The Ising ferromagnet in a field on a two-dimensional net with coordination 5 and 6, from its Lee–Yang zeros

The infinite net has sites A, B, C and D in each cell (r₁,r₂). The bonds are A–B, A–C, A–C(1,0), A–C(0,−1), A–D(1,−1), B–C, B–D, B–D(1,0), B–D(0,−1), B–D(1,−1), C–D and their translates, where a bare letter means cell 0. Relative to all spins up, each bond of unlike spins has weight u = e^(−2βJ) = 2/3, and each down spin z = e^(−2βh) = 2/3. Bound p = lim (ln Z)/N per site.

Bounds, including that on the zeros' angle, are rounded outwards (lower ones down, upper ones up). Gaps come from the printed numbers.

By Lee and Yang all zeros lie at z = e^(iθ), so p is the mean of g(x) = ½ ln(1/9 + (2/3)x) over x = 2 − 2cos θ in [0, 4], and g's derivatives alternate in sign. The cluster expansion p = Σ bₖzᵏ gives cₖ = ⟨cos kθ⟩ = −k bₖ, and then ⟨x⟩ = 2 − 2c₁, ⟨x²⟩ = 6 − 8c₁ + 2c₂, and so on.

A cell has two sites of coordination 5 and two sites of coordination 6, eleven bonds, three triangles and eight four-rings. Expanding the density of down spins on Weitz's tree of self-avoiding walks gives, per cell of four sites:
4b₁ = 2u⁵ + 2u⁶, so c₁ = −80/729
4b₂ = 3u⁸ + 4u⁹ − 4u¹¹ − 5u¹², so c₂ ≈ −0.06816
4b₃ = u¹⁰ + 8u¹¹ + 11u¹² − 6u¹³ − 17u¹⁴ − (64/3)u¹⁵ − 15u¹⁶ + 20u¹⁷ + (62/3)u¹⁸, so c₃ ≈ −0.05121
4b₄ = 2u¹² + 4u¹³ + 26u¹⁴ + 40u¹⁵ − (91/2)u¹⁶ − 116u¹⁷ − 52u¹⁸ − 20u¹⁹ + 47u²⁰ + 216u²¹ + 126u²² − 124u²³ − (209/2)u²⁴, so c₄ ≈ −0.04219
4b₅ = u¹⁴ + 14u¹⁵ + 35u¹⁶ + 70u¹⁷ + 101u¹⁸ − 202u¹⁹ − 667u²⁰ − 262u²¹ + 508u²² + 482u²³ + 628u²⁴ + (5062/5)u²⁵ − 268u²⁶ − 1950u²⁷ − 928u²⁸ + 836u²⁹ + (2952/5)u³⁰, so c₅ ≈ −0.03677
4b₆ = 4u¹⁶ + 24u¹⁷ + 77u¹⁸ + 154u¹⁹ + (391/2)u²⁰ + 32u²¹ − 1136u²² − 2854u²³ − (2195/2)u²⁴ + 4204u²⁵ + 5467u²⁶ + (5158/3)u²⁷ + (565/2)u²⁸ − 736u²⁹ − 9090u³⁰ − 13586u³¹ + (4421/2)u³² + (50840/3)u³³ + 6666u³⁴ − 5904u³⁵ − (10739/3)u³⁶, so c₆ ≈ −0.03357
The next cₖ are about −0.0310, −0.0286.

For k = 0, 1, …, the moments mₖ = ⟨xᵏ⟩ begin 1, 1618/729, 3582758/531441, then about 22.5767, 79.2087, 285.570. The means of (4 − x)xᵏ begin 1298/729, 1135330/531441, then about 4.38971, 11.0979, 31.2646. These means, and the rules and series below, use the unrounded cₖ.

A Gauss, Radau or Lobatto rule replaces the spectrum by a few weighted nodes with the same moments up to order K, fixing none, one or both ends of x's range as nodes. The others are the roots of a polynomial that is orthogonal under the weight which vanishes at those ends. The rule integrates a Hermite interpolant of g, whose remainder has one sign, so rules with a node at 0 give lower bounds and the others upper bounds.
K = 1: Lobatto gives (649/1458) g(0) + (809/1458) g(4) ≈ −0.489 + 0.283, so p ≥ −0.206.
   Gauss gives g(1618/729), so p ≤ 0.233.
K = 2: Radau gives 0.2693 g(0) + 0.7307 g(3.037) ≈ −0.296 + 0.277, so p ≥ −0.019.
   Radau gives 0.6359 g(1.200) + 0.3641 g(4) ≈ −0.0296 + 0.1860, so p ≤ 0.157.
K = 3: Lobatto gives 0.1852 g(0) + 0.53448 g(2.0548) + 0.2803 g(4) ≈ −0.2035 + 0.1049 + 0.1432, so p ≥ 0.044.
   Gauss, from the roots of x² − 4.1938x + 2.5664, gives 0.4547 g(0.7439) + 0.5453 g(3.450) ≈ −0.113 + 0.240, so p ≤ 0.127.
K = 4: Radau, from the roots of x² − 5.065x + 5.213, gives 0.1367 g(0) + 0.4165 g(1.437) + 0.4468 g(3.628) ≈ −0.150 + 0.014 + 0.207, so p ≥ 0.071.
   Radau, from the roots of x² − 3.1925x + 1.3650, gives 0.3479 g(0.5086) + 0.4299 g(2.684) + 0.2222 g(4) ≈ −0.1388 + 0.1380 + 0.1135, so p ≤ 0.113.

Gaps are relative to the last row's midpoint, p ≈ 0.0970.
K | p ≥ | p ≤ | gap/p
5 | 0.083 | 0.106 | 24%
6 | 0.089 | 0.103 | 14%
7 | 0.0930 | 0.1001 | 7.3%
8 | 0.0949 | 0.0990 | 4.2%
These rules and 8 exact moments took 3 s. Up to K = 2 the lower rules don't beat the trivial p ≥ 0. The cluster expansion begins with about 0.07316 + 0.01515 + 0.005058 + 0.002083 ≈ 0.09545. Over a range of z, until the bounds grow wide, K = 8 gives:
z | p ≥ | p ≤
1/10 | 0.011332 | 0.011333
1/4 | 0.029881 | 0.029883
1/2 | 0.06635 | 0.06671
2/3 | 0.0949 | 0.0990
3/4 | 0.108 | 0.120

The magnetization is M = ⟨(5/9)/(1/9 + (2/3)x)⟩. That function's derivatives have the opposite signs, so the K = 8 rules swap sides and give 0.697 ≤ M ≤ 0.767. The lowest node of the upper rule for p, x = 0.189, proves that zeros come within 0.439 radians of z = 1.